Boundary terms in a cluster bound for the t–J–V model on a chain with hexagons and four sites per cell at n = 1/2

Spin-½ electrons move on an infinite one-dimensional lattice with sites A, B, C and D in each cell, and the operators c are projected so that no site is doubly occupied. Each cell's bonds, with the far end's cell offset in brackets, are of five types:
  α: A–C
  β: A–D
  γ: B–D
  δ: B–B(1)
  ζ: C–D(1), D–C(1)
Coordination numbers are 2 for A, 3 for B and C, and 4 for D.

  H = Σ_bonds [−t T_ij + V n_i n_j + J(S_i·S_j − (1/4) n_i n_j)],

with T_ij = Σ_σ (c†_iσ c_jσ + h.c.), n_i = n_i↑ + n_i↓ and S_i the spin at i. Here t = 1, V = 3 and J = 0.4. There are n = 1/2 electrons per site, or 2 per cell, and e is the ground-state energy per site.

Take the cluster A0 B0 C0 D0 B1 C1, with sites numbered 1 to 6 in that order. Sites are named by position, so B1 is site B of cell 1. Which equalities between the means of equivalent operators raise its lower bound on e most, starting from equal weights?

Bounds are rounded outwards (lower ones down, upper ones up). Gaps and percentages come from the printed numbers.

Averaging a ground state over the lattice's symmetries keeps its energy and gives equivalent terms equal means. So if a cluster operator h has the same total coefficient, for each type of term, as one cell of H − μ Σ n_i, then 4e − 2μ = ⟨h⟩, which is at least the lowest level λ of h over all sectors of particle number and Sᶻ. Each bound has its own best μ, and a cluster's means refer to a mixture of the lowest states of h with the right density. The cluster has the bonds α 13, β 14, γ 24, δ 25, ζ 46. Equal weights give
  h = −(T_13 + T_14 + T_24 + T_25) − 2 T_46 + 0.4(S_1·S_3 + S_1·S_4 + S_2·S_4 + S_2·S_5) + 2.9(n_1 n_3 + n_1 n_4 + n_2 n_4 + n_2 n_5) + 0.8 S_4·S_6 + 5.8 n_4 n_6 − μ[(n_1 + n_4) + 0.5(n_2 + n_3 + n_5 + n_6)],
and e ≥ −0.7995 at μ ≈ 2.95. The largest sector has 90 states. Some of the means that should agree are (uncertified)
  n_2 0.280, n_5 0.728;
  n_3 0.434, n_6 0.557.

Upper bounds come from trial states. Uncorrelated sites, filled at random, have energy 1.0875. A Fermi sea with one fixed spin direction on each site in a doubled cell (a net spin of 0.25 per site, densities that differ by up to 0.86 on equivalent sites) gives e ≤ −0.2408. Matrix-product states of bond dimension 16, 40 and 100 give e ≤ −0.2550, −0.2572 and −0.2579. A gap is the distance from a lower bound to −0.2579, relative to the energy 1.0875 + 0.2579 = 1.3454 gained over the uncorrelated sites.

If operators F and G are equivalent in the lattice, a multiple of F − G may be added to h, and the best one forces ⟨F⟩ = ⟨G⟩. We write S_ij = ½ c†_i σ c_j + h.c. (σ being the Pauli matrices). For the five types of operator whose means disagree most, among simple ones on up to three orbitals, imposing just the most violated relation gives
  n_5 − n_2, with mean 0.448: e ≥ −0.7709;
  n_5 n_6 − n_2 n_3, with mean 0.256: e ≥ −0.7687;
  S_3·S_25 − S_6·S_25, with mean 0.180: e ≥ −0.7986;
  n_6 T_25 − n_3 T_25, with mean 0.177: e ≥ −0.7911;
  T_26 − T_35, with mean 0.152: e ≥ −0.7933.
Each step below makes such trials and keeps the best, reoptimizing all coefficients. An arrow is a translation, and ~ another symmetry.
step | F | G | their sites | ⟨F⟩, ⟨G⟩ before | both after | lower bound | its rise as a share of the starting gap
1 | n_5 n_6 | n_2 n_3 | B1 C1 → B0 C0 | 0.360, 0.104 | 0.211 | −0.7687 | 5.7%
2 | T_26 | T_35 | B0 C1 ~ C0 B1 | 0.124, −0.034 | 0.045 | −0.7622 | 1.2%
3 | n_5 | n_2 | B1 → B0 | 0.573, 0.429 | 0.500 | −0.7576 | 0.8%
4 | n_6 | n_3 | C1 → C0 | 0.560, 0.440 | 0.500 | −0.7399 | 3.3%
5 | n_5 T_26 | n_2 T_35 | B1 B0 C1 ~ B0 C0 B1 | 0.055, 0.014 | 0.033 | −0.7379 | 0.4%
6 | S_3·S_25 | S_6·S_25 | C0 B0 B1 ~ C1 B0 B1 | 0.113, −0.175 | 0.003 | −0.7346 | 0.6%
7 | S_3·S_56 | S_6·S_23 | C0 B1 C1 ~ C1 B0 C0 | 0.022, 0.004 | 0.015 | −0.7337 | 0.2%
8 | n_2 T_36 | n_5 T_36 | B0 C0 C1 ~ B1 C0 C1 | 0.122, 0.098 | 0.104 | −0.7332 | 0.1%
9 | n_2 T_56 | n_5 T_23 | B0 B1 C1 ~ B1 B0 C0 | 0.001, −0.018 | −0.008 | −0.7330 | 0.04%

At step 2 the largest mismatch, 0.300 between S_3·S_25 and S_6·S_25, would have gained 0.0029, against 0.0065 for the one kept. Steps 1, 2, 5, 6, 7, 8 and 9 bring in operators that h did not contain. Rounded to three decimals, the final certificate, at μ = 4.043, adds to h
  −1.195(n_5 n_6 − n_2 n_3) − 0.056(T_26 − T_35) + 1.281(n_5 − n_2) + 1.203(n_6 − n_3) + 0.634(n_5 T_26 − n_2 T_35) + 0.084(S_3·S_25 − S_6·S_25) + 0.396(S_3·S_56 − S_6·S_23) + 0.103(n_2 T_36 − n_5 T_36) + 0.103(n_2 T_56 − n_5 T_23).
With 0, 1, 2, … electrons the lowest levels are about 0.00, −5.92, −9.46, −11.018, −10.22, −8.13, −0.03. The proved minimum gives e ≥ [−11.0180 + 4.043 × 2]/4 = −0.7330.

Optimizing the weights of H's terms imposes 2 relations and gives −0.7521. Whole families add to that:
family | more relations | lower bound | share of that gap closed
+ S_k·S_ij | 6 | −0.7382 | 2.8%
+ n_k T_ij | 6 | −0.7414 | 2.2%
+ n_k S_i·S_j | 6 | −0.7419 | 2.1%
+ n_i n_j | 2 | −0.7439 | 1.7%
+ T_ij | 2 | −0.7454 | 1.4%
+ n_k n_i n_j | 2 | −0.7463 | 1.2%
+ S_i·S_j | 2 | −0.7475 | 0.9%
+ the families on up to two orbitals together | 6 | −0.7344 | 3.6%
+ the families on up to three orbitals together | 26 | −0.7319 | 4.1%
The single families' largest mismatches at the optimized weights are S_3·S_25 0.119 against S_6·S_25 −0.231; n_5 T_26 0.087 against n_2 T_35 −0.015; n_6 S_3·S_5 0.018 against n_3 S_2·S_6 −0.054; n_2 n_3 0.225 against n_5 n_6 0.187; T_26 0.120 against T_35 −0.035; n_2 n_3 n_6 0.106 against n_3 n_5 n_6 0.073; S_3·S_5 0.069 against S_2·S_6 −0.151.
The last row took 0.5 s from a warm start, and the nine chosen relations reach 98% of its gain over their starting point.

The gap 0.4740 of the best bound splits among the terms of H by the difference of their uncertified means:
term | coefficient per site | mean in the bound | in the best trial state | part of the gap
T_ij on α bonds | −0.25 | 0.9242 | 0.4463 | 0.119
n_i n_j on α bonds | 0.725 | 0.0206 | 0.0698 | 0.036
T_ij on β bonds | −0.25 | 0.2196 | 0.3668 | −0.037
S_i·S_j on β bonds | 0.1 | −0.1237 | −0.0313 | 0.009
n_i n_j on β bonds | 0.725 | 0.1790 | 0.0591 | −0.087
T_ij on γ bonds | −0.25 | 0.1019 | 0.2457 | −0.036
n_i n_j on γ bonds | 0.725 | 0.1925 | 0.0414 | −0.110
T_ij on δ bonds | −0.25 | 0.9592 | 0.3266 | 0.158
n_i n_j on δ bonds | 0.725 | 0.0037 | 0.0516 | 0.035
T_ij on ζ bonds | −0.5 | 0.9225 | 0.2454 | 0.339
n_i n_j on ζ bonds | 1.45 | 0.0063 | 0.0405 | 0.050
Four smaller terms, not listed, make up −0.002.

Result: −0.7319 ≤ e ≤ −0.2579, a gap of 35%. The lower bound comes from adding the families on up to three orbitals together, by a separate certificate that is not shown. The best mean-field energy found, −0.2408, is too high by 0.0171 to 0.4911.